19 strictly correlated electrons in a Gaussian dot with a Gaussian core

In the continuous plane, 19 electrons have a density ρ that is the sum of a part ∝ exp(−r²), holding 1.5, and a part ∝ exp(−r²/4), holding 17.5. Pairs at distance d repel with w = 1/d − 1/√(d² + 16). V is the least mean repulsion of any plan, a joint distribution of the 19 positions with density ρ.

Bounds on V are rounded outwards (lower ones down, upper ones up), and percentages come from the printed numbers unless stated otherwise.

A first bound uses only ∫r²ρ = 1.5·1 + 17.5·4 = 71.5. As Σ_{i<j} d² = 19Σ|r_i|² − |Σr_i|², the mean d² of the 171 pairs is at most (1/9)·71.5 ≈ 7.94, and since w is falling and convex in d², V is at least 171 times w at that d²: V ≥ 25.7.

Upper bounds. The mean number N(r) within r is 1, 2, … at r = 0.421, 0.607, 0.758, 0.895, 1.02, 1.15, 1.27, 1.39, 1.52, 1.64, 1.78, 1.92, 2.07, 2.24, 2.43, 2.66, 2.95, 3.38. Cut ρ into 1900 thin annuli of equal weight, deal them into 100 equally likely configurations, optimize each one's angles and rotate it at random. Placing electrons at N(r) = t, 1 + t, 2 + t, … for 0 < t < 1 gives V ≤ 50.849, the zigzag t, 2 − t, 2 + t, 4 − t, 4 + t, … gives 50.725, and annealing the deal gives 50.663 (13 s).

Lower bounds. Suppose w ≥ g = u(r) + u(r′) + Σ_{l≤L} K_l(r, r′) cos lθ at all radii and mutual angles θ, where each kernel K_l is positive semidefinite. Summed over all pairs and self-pairs, its term is a sum of squared multipole moments, which average at least those of ρ (zero for l > 0). So V ≥ 18∫ρu + ½∬ρρK₀ − ½Σ∫ρK_l(r, r). A semidefinite program finds g in 20 radial splines, and interval arithmetic checks it everywhere, lowering it slightly where needed. Gaps to the best plan are relative to its repulsion:
L | unknowns | V ≥ | gap | time | g at r = r′ = 1.6
0 | 210 | 26.655 | 47% | 8 s | 0.117
1 | 420 | 40.331 | 20% | 11 s | 0.223 + 0.168 cos θ
2 | 630 | 46.227 | 8.8% | 7 s | 0.297 + 0.276 cos θ + 0.097 cos 2θ
3 | 840 | 48.816 | 3.6% | 13 s | 0.347 + 0.350 cos θ + 0.155 cos 2θ + 0.054 cos 3θ
4 | 1050 | 49.942 | 1.4% | 11 s | 0.381 + 0.404 cos θ + 0.198 cos 2θ + 0.088 cos 3θ + 0.029 cos 4θ
6 | 1470 | 50.549 | 0.23% | 16 s | 0.420 + 0.468 cos θ + 0.252 cos 2θ + 0.131 cos 3θ + 0.063 cos 4θ + 0.025 cos 5θ + 0.008 cos 6θ
8 | 1890 | 50.588 | 0.15% | 25 s | 0.428 + 0.481 cos θ + 0.263 cos 2θ + 0.141 cos 3θ + 0.071 cos 4θ + 0.032 cos 5θ + 0.012 cos 6θ + 0.003 cos 7θ
12 | 2730 | 50.591 | 0.14% | 45 s | 0.428 + 0.480 cos θ + 0.262 cos 2θ + 0.140 cos 3θ + 0.070 cos 4θ + 0.031 cos 5θ + 0.012 cos 6θ + 0.003 cos 7θ
Terms of g under 0.0005 in size are left out.

So 50.591 ≤ V ≤ 50.663. What follows is uncertified. In the best plan, multipole fluctuations account for 6% of the unrounded gap (l = 1), 5% (l = 2), 5% (l = 3), 5% (l = 4) and 2% (l = 5). The rest is any other l, w − g on the plan's pairs, and discretization.

The bound's derivative approximates the Kantorovich potential v = δV/δρ; a trap −v would balance the repulsion. The last three columns are averages over the best plan, for an electron at r and for the count within r:
r | N(r) | ρ | v − v(4.2) | outward force | distance to nearest neighbour | count's variance
0.19 | 0.21 | 1.8 | 8.55 | 0.70 | 0.77 | 0.2
0.32 | 0.59 | 1.8 | 8.40 | 1.4 | 0.77 | 0.2
0.7 | 2.60 | 1.5 | 7.61 | 2.6 | 0.78 | 0.3
0.97 | 4.58 | 1.3 | 6.82 | 3.2 | 0.83 | 0.7
1.2 | 6.44 | 1.1 | 6.07 | 3.3 | 0.86 | 0.4
1.5 | 8.87 | 0.84 | 5.06 | 3.3 | 0.94 | 0.4
1.7 | 10.42 | 0.70 | 4.41 | 3.2 | 1.0 | 0.4
2 | 12.53 | 0.52 | 3.50 | 2.9 | 1.1 | 0.3
2.3 | 14.33 | 0.37 | 2.70 | 2.5 | 1.3 | 0.7
2.8 | 16.53 | 0.20 | 1.64 | 1.8 | 1.5 | 0.7
3.7 | 18.43 | 0.045 | 0.419 | 0.99 | 2.1 | 0.2
4.2 | 18.79 | 0.017 | 0 | 0.71 | 2.4 | 0.2

How closely the rounded series for g follow w at r = r′ = 1.6 (rounded and not yet lowered, they can slightly exceed it):
θ | w | L = 1 | L = 2 | L = 4 | L = 12
15° | 2.146 | 0.385 | 0.648 | 1.019 | 1.260
30° | 0.963 | 0.368 | 0.585 | 0.815 | 0.898
45° | 0.578 | 0.342 | 0.492 | 0.575 | 0.579
60° | 0.393 | 0.307 | 0.387 | 0.382 | 0.391
75° | 0.289 | 0.266 | 0.284 | 0.266 | 0.288
90° | 0.224 | 0.223 | 0.200 | 0.212 | 0.224
105° | 0.183 | 0.180 | 0.142 | 0.182 | 0.184
120° | 0.155 | 0.139 | 0.111 | 0.154 | 0.157
150° | 0.126 | 0.078 | 0.106 | 0.116 | 0.126
180° | 0.117 | 0.055 | 0.118 | 0.116 | 0.118

Each program's dual is a relaxed pair distribution. In any plan 19 + 2⟨Σ_{i<j} cos lθ⟩ is a mean square, but these distributions need to keep it nonnegative only for l ≤ L:
l | L = 1 | L = 2 | L = 4 | L = 12 | plan
1 | 0.1 | 0.3 | 0.1 | 0.2 | 0.4
2 | −314 | 0.5 | 0.7 | 0.3 | 0.5
3 | 71 | −299 | 3 | 3.0 | 4
4 | 334 | 87 | 1.0 | 4 | 3
5 | −64 | 44 | −229 | 1.1 | 1.9
6 | −268 | 292 | 113 | 20 | 23